Delsarte–Yudin and Cohn–Woo three-point bounds for 36 particles on the sphere S¹⁴ with the logarithmic repulsion −ln r

N = 36 classical particles lie on the unit sphere in ℝ¹⁵, and r is the chord between two. The energy E sums −ln r over all 630 pairs, and E₀ is its minimum.

Bounds are rounded outwards (lower ones down, upper ones up). The percentages that pairs and triples leave or close come from the printed bounds, and shares of the slack are rounded so that they add up.

With t = x·y = 1 − r²/2, a pair has f(t) = −½ ln(2 − 2t). The zonal polynomials of S¹⁴ are P₁ = t, P₂ = (15t² − 1)/14, P₃ = (17t³ − 3t)/14, P₄ = (323t⁴ − 102t² + 3)/224, … By the addition theorem, each structure factor S_k = 1 + (1/18) Σ_pairs P_k(t) is a sum of squares. For h = Σ c_k P_k,
E = 648 c₀ − 18 h(1) + Σ_pairs (f − h) + 18 Σ_(k≥1) c_k S_k,
so E₀ ≥ 648 c₀ − 18 h(1) if h ≤ f and c₁, c₂, … ≥ 0.

Where should h touch f? The uniform moments are ⟨t^j⟩ = 0, 1/15, 0, 1/85, … If S₁ to S_m vanished, a particle's 35 partners would have Σ t^j = 36⟨t^j⟩ − 1 = −1, 7/5, −1, −49/85, … up to j = m. Rule m, the Gauss or Radau quadrature for these sums, puts w partners at each root t of a polynomial. As f's derivatives are nonnegative, its Hermite interpolant there is an h ≤ f. Each has c_k ≥ 0, and proves E₀ ≥ 18 Σ w f. The last column is the rule's own 1 + Σ w P_(m+1)(t), which no real configuration can make negative. All entries are calculated from the unrounded t and w.
m | polynomial | t (w) | f(t) | lower bound | S_(m+1)
1 | 35t + 1 | −1/35 (35) | −0.3607 | −227.22 | −1.5
2 | (t + 1)(85t − 1) | −1 (1.4), 0.012 (33.6) | −0.6931, −0.3407 | −223.467 | −0.48
3 | 50t² + 35t − 1 | −0.727 (2.6), 0.027 (32.4) | −0.6199, −0.3326 | −223.000 | 1.9
At m = 4, the rule has a root outside (−1, 1). Rule 3 has S₅ = 0.84, S₆ = 0.96, S₇ = 0.97, S₈ = 1.0, S₉ = 1.0, and nothing negative up to k = 16, so by duality those degrees add nothing.

For an explicit h of degree 3, round the nodes to −0.7, −0.7, 0, 0 (doubled where h is tangent). Calculated unrounded and shown to 6 decimals, f's divided differences are
order 0: −0.611888, −0.611888, −0.346574, −0.346574
order 1: 0.294118, 0.37902, 0.5
order 2: 0.121289, 0.172828
order 3: 0.073627
h = −0.611888 + 0.294118(t + 0.7) + 0.121289(t + 0.7)² + 0.073627(t + 0.7)²t
= −0.346574 + 0.5t + 0.224367t² + 0.073627t³
= −0.331616 + 0.512993 P₁ + 0.209409 P₂ + 0.060634 P₃.
Here f − h = (t + 0.7)²t² f⁽⁴⁾(ξ)/24 ≥ 0, h(1) = 0.45142 and E₀ ≥ −223.02.

Could real particles follow rule 3? Call its shells A, B. The polynomials ℓ_a = Σ ℓ_ak P_k that are 1 on shell a and 0 on the others are 0.0364 − 1.3245 P₁, 0.9636 + 1.3245 P₁. Sums of their products would be uniform averages, so a pair in shell c, at t, would carry 36 Σ ℓ_ak ℓ_bk P_k(t)/n_k − ℓ_a(1)δ_bc − ℓ_b(1)δ_ac triangles with the other sides a and b, where n_k = 1, 15 counts harmonics. The table uses the unrounded t and ℓ.
ab on c | Gram determinant | count
AA on A | −1.358 | −0.439
AB on A | −0.03 | 2.038
BB on A | 0.468 | 30.363
AA on B | −0.03 | 0.163
AB on B | 0.468 | 2.436
BB on B | 0.998 | 28.965
The count is negative for AA on A. The count is positive, although a negative determinant forbids the triangle, for AB on A and AA on B. About one particle, each of its B partners would see others at azimuthal cosines −0.729 (×2.436), 0.027 (×28.965), so (from the unrounded values) their structure factors on S¹³ would start 0, 0, 0.07, 1.85, 0.87, 0.93.

For three distinct particles x, y, z let u = x·y, v = x·z, p = y·z − uv and q = (1 − u²)(1 − v²). The zonal polynomials of the azimuths about x become Q₀ = 1, Q₁ = p, Q₂ = (14p² − q)/13, Q₃ = (16p³ − 3pq)/13, Q₄ = (96p⁴ − 32p²q + q²)/65, Q₅ = (24p⁵ − 12p³q + pq²)/13, … Averaged over triples, M_k[i, j] = 34⟨u^i v^j Q_k⟩ + ⟨u^(i+j) (1 − u²)^k⟩ is positive semidefinite, by the same addition theorem, and the Gram determinant requires q ≥ p². A semidefinite program adds this up to total degree D, and interval arithmetic verifies its bound.
D | moments | nearest shells t (w) with w > 0.06, uncertified | lower bound | seconds
6 | 22 | −1 (0.3), −0.67 (2.3), 0.02 (31.2), 0.17 (1.1) | −222.959 | 0.09
8 | 40 | −1 (0.1), −0.82 (1.7), −0.14 (6.8), 0.05 (26.4), 0.47 (0.1) | −222.8422 | 0.5
10 | 66 | −1 (0.4), −0.79 (1.2), −0.31 (0.8), −0.01 (27.1), 0.17 (5.5) | −222.8132 | 1.5
12 | 101 | …, −0.93 (0.3), −0.75 (1.2), −0.08 (6.6), 0.02 (24.7), 0.27 (1.9) | −222.7995 | 3.4
14 | 146 | −1 (0.3), −0.77 (1.5), 0.0001 (31.3), 0.29 (1.8) | −222.7983 | 5.2
16 | 203 | −1 (0.3), −0.77 (1.5), 3×10⁻⁵ (31.3), 0.29 (1.8) | −222.7982 | 7.2

The best of 1000 numerical descents has, numerically, 2 kinds of site (20 + 16). Its pairs lie at t = −1 (×8), −0.809 (×20), −1/7 (×56), 0 (×470), 1/7 (×56), 0.309 (×20), where f = −0.6931, −0.6430, −0.4133, −0.3466, −0.2695, −0.1618 (at the unrounded t). Its verified energy gives −222.7982 ≤ E₀ ≤ −222.7680. Random positions average −206.69, so the correlation energy (the amount that the upper bound saves) is 16.08. Pairs alone leave 1.4% of the correlation energy. Triples close 17.7% of that at D = 6, 68.0% at D = 8, 80.5% at D = 10, 86.4% at D = 12, 86.9% at D = 14 and 87.0% at D = 16, leaving 0.19%.

At D = 8 the gain over pairs (uncertified) falls to 58% without M₀, 21% without M₁ and 54% without M₂. It stays above 95% without any one of q ≥ p², M₃ and M₄. At D = 16, S₁ to S₅ are 0, 0.0036, 0.0022, 2.1, 0.44 in the relaxed optimum (where 0 means under 10⁻⁴) and 0, 0.0051, 0, 2.2, 0.31 in the trial. On the trial, the certificate's slack comes from M₂ (65%), M₃ (16%), penalized triangles (14%) and smaller terms (5%). No pair's slack can exceed the gap, so interval bounds on it show that a ground state has every r ≥ 0.3.